A dilute three-dimensional Bose gas with two repulsive steps

Spinless bosons fill space, with ħ = mass = 1 and a pair potential v(r) that is 9 up to r = 0.6, 2.25 up to r = 1 and 0 beyond. We bound the ground-state energy per particle, e, in the thermodynamic limit, at the densities n = 0.00001, n = 10⁻⁷, n = 10⁻¹² and n = 2×10⁻¹⁶.

Bounds on e are rounded outwards (lower ones down, upper ones up), and the gaps between them come from the printed numbers. Each k² is rounded down.

Solve ∇²f = vf outwards, with sinh(κr)/r and cosh(κr)/r, κ = √v: κ = 3 gives f′/f = 1.502 at r = 0.6 and κ = 1.5 gives f′/f = 0.8619 at r = 1. Matching 1 − a/r gives the scattering length a = 0.8619/1.8619 = 0.4629. Energies marked * are in units of the dilute limit, 2πna. The mean field would give e* ≤ 2.671.

Dyson's lemma. If −∇²f + vf = k²f has f > 0 and f′ ≥ 0 up to R, then integrating along rays in the other particles' Voronoi cells gives H ≥ k²X/2, where X counts the particles with a neighbour within R. The others form a packing, so their share is at most √2/(nR³) (Hales), and e ≥ k²(1 − share)/2.

From above, take such an f with f′(b) just above 0, scaled to 1 from b on. Its product over pairs has e = (n/2)∫g(v − ½∇²ln f) (Jackson–Feenberg). The bracket is nonnegative, and as f ≤ 1 the pair distribution obeys g ≤ f²/(1 − h)², with h = n∫(1 − f²). So e ≤ e₂/(1 − h)², where e₂ = (n/2)∫(f′² + vf²).

Quantity | n = 0.00001 | n = 10⁻⁷ | n = 10⁻¹² | n = 2×10⁻¹⁶
na³ | 9.92×10⁻⁷ | 9.92×10⁻⁹ | 9.92×10⁻¹⁴ | 1.98×10⁻¹⁷
R | 66 | 310 | 15000 | 260000
k² | 0.00000489 | 4.67×10⁻⁸ | 4.11×10⁻¹³ | 7.9×10⁻¹⁷
packed share | 0.492 | 0.475 | 0.419 | 0.4023
e* ≥ | 0.0427 | 0.0421 | 0.0410 | 0.0405
b | 20 | 100 | 5000 | 80000
h | 0.00471 | 0.00117 | 0.0000291 | 1.49×10⁻⁶
e₂* | 1.02845 | 1.0056 | 1.0001 | 1.0000
e* ≤ | 1.0383 | 1.0080 | 1.0002 | 1.0001

Cells (Lieb–Yngvason). In Neumann cells of side ℓ, keep a share η of the kinetic energy, with gap Δ = ηπ²/(2ℓ²), and turn the rest into UX, with U = (1 − η)k²/2. In the constant state |0⟩ of p particles, let q be the chance that a pair is within R, and q₀ ≤ 1 its value without walls. Then ⟨X⟩ ≥ x = p(q/q₀)(1 − (1 − q₀)^(p−1)), and counting pairs gives ⟨X²⟩/⟨X⟩ ≤ w = min(p, p(p − 1)q[2 + (p − 2)(4q₀ + (p − 3)q)]/x). Since X ≥ X|0⟩⟨0|X/⟨X⟩, the cell's energy Eₚ is at least the smaller root of E² − (Δ + Uw)E + ΔUx, and E₁ = 0. If Eₚ ≥ μp − c up to a p at which Eₚ ≥ μp, superadditivity extends that to all p, and e ≥ μ − c/(nℓ³). The tables show a few p, and their x, w and Eₚ* use unrounded inputs.

n = 0.00001: ℓ = 66, R = 21, k² = 0.000156 and η = 0.33 give Δ* = 12.9, U* = 1.80 and q = 0.09168. Take μ* = 0.4298.
p | 2 | 6 | 10
x | 0.1834 | 2.102 | 4.951
w | 2.000 | 6.000 | 10.00
Eₚ* | 0.2616 | 2.272 | 4.314
Eₚ* − μ*p | −0.598 | −0.3068 | 0.016
The worst of all p ≤ 10 is p = 2, so e* ≥ 0.4298 − 0.598/2.87496, which certifies 0.221.

n = 10⁻⁷: ℓ = 340, R = 84, k² = 0.00000236 and η = 0.21 give Δ* = 30.8, U* = 3.21 and q = 0.04705. Take μ* = 0.6395.
p | 2 | 3 | 10 | 17
x | 0.09409 | 0.2734 | 3.308 | 8.204
w | 2.000 | 2.326 | 8.519 | 17.00
Eₚ* | 0.2513 | 0.7190 | 6.306 | 10.89
Eₚ* − μ*p | −1.0277 | −1.1995 | −0.089 | 0.0185
The worst of all p ≤ 17 is p = 3, so e* ≥ 0.6395 − 1.1995/3.9304, which certifies 0.334.

n = 10⁻¹²: ℓ = 28000, R = 2800, k² = 6.32×10⁻¹¹ and η = 0.1 give Δ* = 216, U* = 9.78 and q = 0.003733. Take μ* = 1.272.
p | 2 | 10 | 21 | 43 | 65
x | 0.007467 | 0.3304 | 1.507 | 6.195 | 13.65
w | 2.000 | 2.383 | 3.740 | 9.589 | 20.07
Eₚ* | 0.06698 | 2.953 | 13.31 | 50.47 | 89.32
Eₚ* − μ*p | −2.47702 | −9.767 | −13.402 | −4.226 | 6.64
The worst of all p ≤ 65 is p = 21, so e* ≥ 1.272 − 13.402/21.952, which certifies 0.661.

n = 2×10⁻¹⁶: ℓ = 660000, R = 37000, k² = 2.74×10⁻¹⁴ and η = 0.051 give Δ* = 993, U* = 22.4 and q = 0.0006923. Take μ* = 1.614.
p | 2 | 28 | 57 | 142 | 227
x | 0.001385 | 0.5184 | 2.166 | 13.17 | 32.73
w | 2.000 | 2.551 | 4.305 | 16.72 | 40.76
Eₚ* | 0.02962 | 11.07 | 46.08 | 265.4 | 527.7
Eₚ* − μ*p | −3.19838 | −34.122 | −45.918 | 36.212 | 161.322
The worst of all p ≤ 227 is p = 57, so e* ≥ 1.614 − 45.918/57.4992, which certifies 0.815.

Result | n = 0.00001 | n = 10⁻⁷ | n = 10⁻¹² | n = 2×10⁻¹⁶
e* ≥, cells reoptimized for Temple's Ux(Δ − Uw)/(Δ − Ux) | 0.188 | 0.303 | 0.654 | 0.813
best gap/upper bound | 79% | 67% | 34% | 19%